One electron on the bare nuclei of C₄H₉NO (SMILES CC(C)C(N)=O)

The 15 nuclei of C₄H₉NO are fixed by this idealized Z-matrix, in bohr and degrees:
C1
C2 C1 2.9
C3 C2 2.9 C1 110
C4 C2 2.9 C1 111 C3 −125
N5 C4 2.6 C2 115 C1 −175
O6 C4 2.3 C2 125 C1 5
H7 C1 2.05 C2 111 C3 −60
H8 C1 2.05 C2 111 C3 180
H9 C1 2.05 C2 111 C3 60
H10 C2 2.05 C1 108 H7 60
H11 C3 2.05 C2 111 C1 175
H12 C3 2.05 C2 111 C1 55
H13 C3 2.05 C2 111 C1 −65
H14 N5 1.9 C4 117 C2 175
H15 N5 1.9 C4 122 C2 15
One nonrelativistic electron in ℝ³ has H = −½Δ − Σ Zᵢ/rᵢ in atomic units. We enclose the deepest levels of this ion, C₄H₉NO⁴⁷⁺.

Bounds are rounded outwards (lower ones down, upper ones up). Percentages come from the printed numbers.

Near a nucleus Z, the other 14 attract by Φ + U₁ + U₂ + …, where the multipole Uₗ has the angular mean square (Mₗrˡ)²/(2l+1), so M₁ is the field. Its 1s level should be near e = −Z²/2 − Φ. Distances are shown rounded, but all sums use them unrounded.
C1: Φ = 6/2.9 + 6/4.75 + 6/4.78 + 7/7.14 + 8/5.33 + 3×1/2.05 + 1/4.04 + 1/6.55 + 1/5.15 + 1/5.30 + 1/8.62 + 1/7.77 ≈ 9.561, so e ≈ −27.561. The fields, 0.71 from C2, 0.28 from O6, 0.27 from C3, 0.26 from C4 and 10 more, combine to M₁ = 1.35; M₂ = 0.236 and M₃ = 0.188.
C2: Φ = 3×6/2.9 + 7/4.64 + 8/4.62 + 6×1/4.11 + 1/2.05 + 1/6.37 + 1/4.97 ≈ 11.753, so e ≈ −29.753. The fields, 0.71 from C1, 0.71 from C3, 0.71 from C4, 0.37 from O6 and 10 more, combine to M₁ = 0.843; M₂ = 0.235 and M₃ = 0.248.
C3: Φ = 6/4.75 + 6/2.9 + 6/4.82 + 7/5.72 + 8/6.63 + 2×1/5.22 + 1/6.55 + 1/4.08 + 3×1/2.05 + 1/7.52 + 1/5.62 ≈ 9.563, so e ≈ −27.563. The fields, 0.71 from C2, 0.27 from C1, 0.26 from C4, 0.24 from H11 and 10 more, combine to M₁ = 1.34; M₂ = 0.235 and M₃ = 0.191.
C4: Φ = 6/4.78 + 6/2.9 + 6/4.82 + 7/2.6 + 8/2.3 + 1/6.57 + 1/5.19 + 1/5.33 + 1/3.97 + 1/5.32 + 1/6.60 + 1/5.30 + 1/3.85 + 1/3.95 ≈ 12.565, so e ≈ −30.565. The fields, 1.5 from O6, 1.0 from N5, 0.71 from C2, 0.26 from C1 and 10 more, combine to M₁ = 0.316; M₂ = 0.765 and M₃ = 0.429.
N5: Φ = 6/7.14 + 6/4.64 + 6/5.72 + 6/2.6 + 8/4.25 + 1/8.70 + 2×1/7.60 + 1/7.80 + 1/5.02 + 1/5.22 + 1/6.37 + 2×1/1.9 ≈ 9.480, so e ≈ −33.980. The fields, 0.89 from C4, 0.44 from O6, 0.28 from C2, 0.28 from H14 and 10 more, combine to M₁ = 1.56; M₂ = 0.481 and M₃ = 0.228.
O6: Φ = 6/5.33 + 6/4.62 + 6/6.63 + 6/2.3 + 7/4.25 + 1/7.36 + 1/5.18 + 1/5.33 + 1/5.83 + 1/7.41 + 1/8.34 + 1/6.60 + 1/4.63 + 1/5.95 ≈ 9.066, so e ≈ −41.066. The fields, 1.1 from C4, 0.39 from N5, 0.28 from C2, 0.21 from C1 and 10 more, combine to M₁ = 2.08; M₂ = 0.596 and M₃ = 0.222.

Cutting space into disjoint balls and their exterior, with Neumann conditions, lowers every level. For a nucleus alone in a ball of radius d, the slopes of hydrogen's regular s and p solutions at Zd give floors, in units of Z²: O (d = 0.7) has its first two levels above −0.503×64 and −0.181×64; N (d = 0.8) has its first two levels above −0.503×49 and −0.181×49; C (d = 0.8) has its first two levels above −0.509×36 and −0.193×36; H (d = 0.6) has no level under −2.557. In C4's ball the others attract by at most Σ Z/(distance − 0.8) ≈ 6/3.98 + 6/2.1 + 6/4.02 + 7/1.8 + 8/1.5 + 1/5.77 + 1/4.39 + 1/4.53 + 1/3.17 + 1/4.52 + 1/5.80 + 1/4.50 + 1/3.05 + 1/3.15, which rounds up to 17.3. The exterior's potential is harmonic, so it is lowest on some ball's surface. For each ball, here are that attraction, the floors under its first two levels, and the floor under the potential on its surface.
ball | others | first | second | surface
C1, C3 | 12.4 | −30.8 | −19.4 | −19.9
C2 | 15.6 | −34.0 | −22.6 | −23.1
C4 | 17.3 | −35.7 | −24.3 | −24.8
N5 | 12.5 | −37.2 | −21.4 | −21.3
O6 | 11.3 | −43.5 | −22.9 | −22.8
H10 (the worst H) | 14.3 | −16.9 | – | −16.0
So at most 6 levels lie under ρ = −24.8, set by C4's surface, and the ground energy is at least −43.5, against −1152 for the united atom.

With that count, Temple's lower bound lies about σ²/(−24.8 − e) under the energy of a trial function with variance σ². A plain 1s has σ² ≈ M₁²/Z² + 9M₂²/2Z⁴ + 45M₃²/Z⁶. The factor 1 + Σ Uₗ(1/(lZ²) + r/((l+1)Z)), over l ≤ L, cancels those multipoles and gains about 9M₁²/4Z⁴ + 15M₂²/2Z⁶ + 525M₃²/8Z⁸.
C1: σ² ≈ 1.35²/36 + 0.236²/288 + 0.188²/1037 ≈ 0.051, and with every remainder bounded it is at most 0.052, costing 0.052/2.76 = 0.019. Polarizing gains 0.0032 + 9.0×10⁻⁶ + 1.4×10⁻⁶, and leaves σ² ≤ 0.00052, 0.00015, 0.00011 for L = 1, 2, 3.
C2: σ² ≈ 0.843²/36 + 0.235²/288 + 0.248²/1037 ≈ 0.020, and with every remainder bounded it is at most 0.021, costing 0.021/4.95 = 0.0042. Polarizing gains 0.0012 + 8.9×10⁻⁶ + 2.4×10⁻⁶, and leaves σ² ≤ 0.00028, 9.1×10⁻⁵, 2.0×10⁻⁵ for L = 1, 2, 3.
C3: σ² ≈ 1.34²/36 + 0.235²/288 + 0.191²/1037 ≈ 0.050, and with every remainder bounded it is at most 0.051, costing 0.051/2.76 = 0.018. Polarizing gains 0.0031 + 8.9×10⁻⁶ + 1.4×10⁻⁶, and leaves σ² ≤ 0.00052, 0.00015, 0.00011 for L = 1, 2, 3.
C4: σ² ≈ 0.316²/36 + 0.765²/288 + 0.429²/1037 ≈ 0.0050, and with every remainder bounded it is at most 0.0052, costing 0.0052/5.77 = 0.00090. Polarizing gains 0.00017 + 9.4×10⁻⁵ + 7.2×10⁻⁶, and leaves σ² ≤ 0.0024, 0.00025, 2.9×10⁻⁵ for L = 1, 2, 3.
N5: σ² ≈ 1.56²/49 + 0.481²/534 + 0.228²/2614 ≈ 0.050, and with every remainder bounded it is at most 0.051, costing 0.051/9.18 = 0.0056. Polarizing gains 0.0023 + 1.5×10⁻⁵ + 5.9×10⁻⁷, and leaves σ² ≤ 0.00067, 7.6×10⁻⁵, 5.0×10⁻⁵ for L = 1, 2, 3.
O6: σ² ≈ 2.08²/64 + 0.596²/910 + 0.222²/5825 ≈ 0.068, and with every remainder bounded it is at most 0.068, costing 0.068/16.3 = 0.0042. Polarizing gains 0.0024 + 1.0×10⁻⁵ + 1.9×10⁻⁷, and leaves σ² ≤ 0.00061, 5.8×10⁻⁵, 4.6×10⁻⁵ for L = 1, 2, 3.

Lehmann's method treats the 6 functions together: if (H−λ)(H−ρ) is negative on the span of m of them, m levels lie between λ and ρ. Terms between sites are bounded by Cauchy–Schwarz. This and Ritz's upper bounds take 1.0 s of interval arithmetic. The table has each level's enclosure without polarization, its widths before rounding as L grows, and the best enclosure.
level | near | L=0 | widths at L=1, 2, 3 | best | width/Φ
1 | O6 | [−41.0703, −41.0661] | 4×10⁻⁵, 3×10⁻⁶, 2×10⁻⁶ | [−41.068490, −41.068487] | 3×10⁻⁵%
2 | N5 | [−33.9859, −33.9803] | 7×10⁻⁵, 8×10⁻⁶, 5×10⁻⁶ | [−33.982631, −33.982625] | 6×10⁻⁵%
3 | C4 | [−30.56606, −30.56516] | 0.0004, 4×10⁻⁵, 6×10⁻⁶ | [−30.565444, −30.565437] | 6×10⁻⁵%
4 | C2 | [−29.7572, −29.7530] | 6×10⁻⁵, 2×10⁻⁵, 4×10⁻⁶ | [−29.754288, −29.754283] | 4×10⁻⁵%
5 | C3 | [−27.582, −27.562] | 0.0002, 5×10⁻⁵, 3×10⁻⁵ | [−27.56583, −27.56579] | 0.0004%
6 | C1 | [−27.580, −27.561] | 0.0002, 5×10⁻⁵, 4×10⁻⁵ | [−27.56435, −27.56431] | 0.0004%

The C levels spread over at least 3.00, from C4 up to C1. To more digits C1's e is in [−27.5611073, −27.5611072], so level 6 lies between 0.00320 and 0.00325 below it. The balls' −43.5 was 5.9% too low.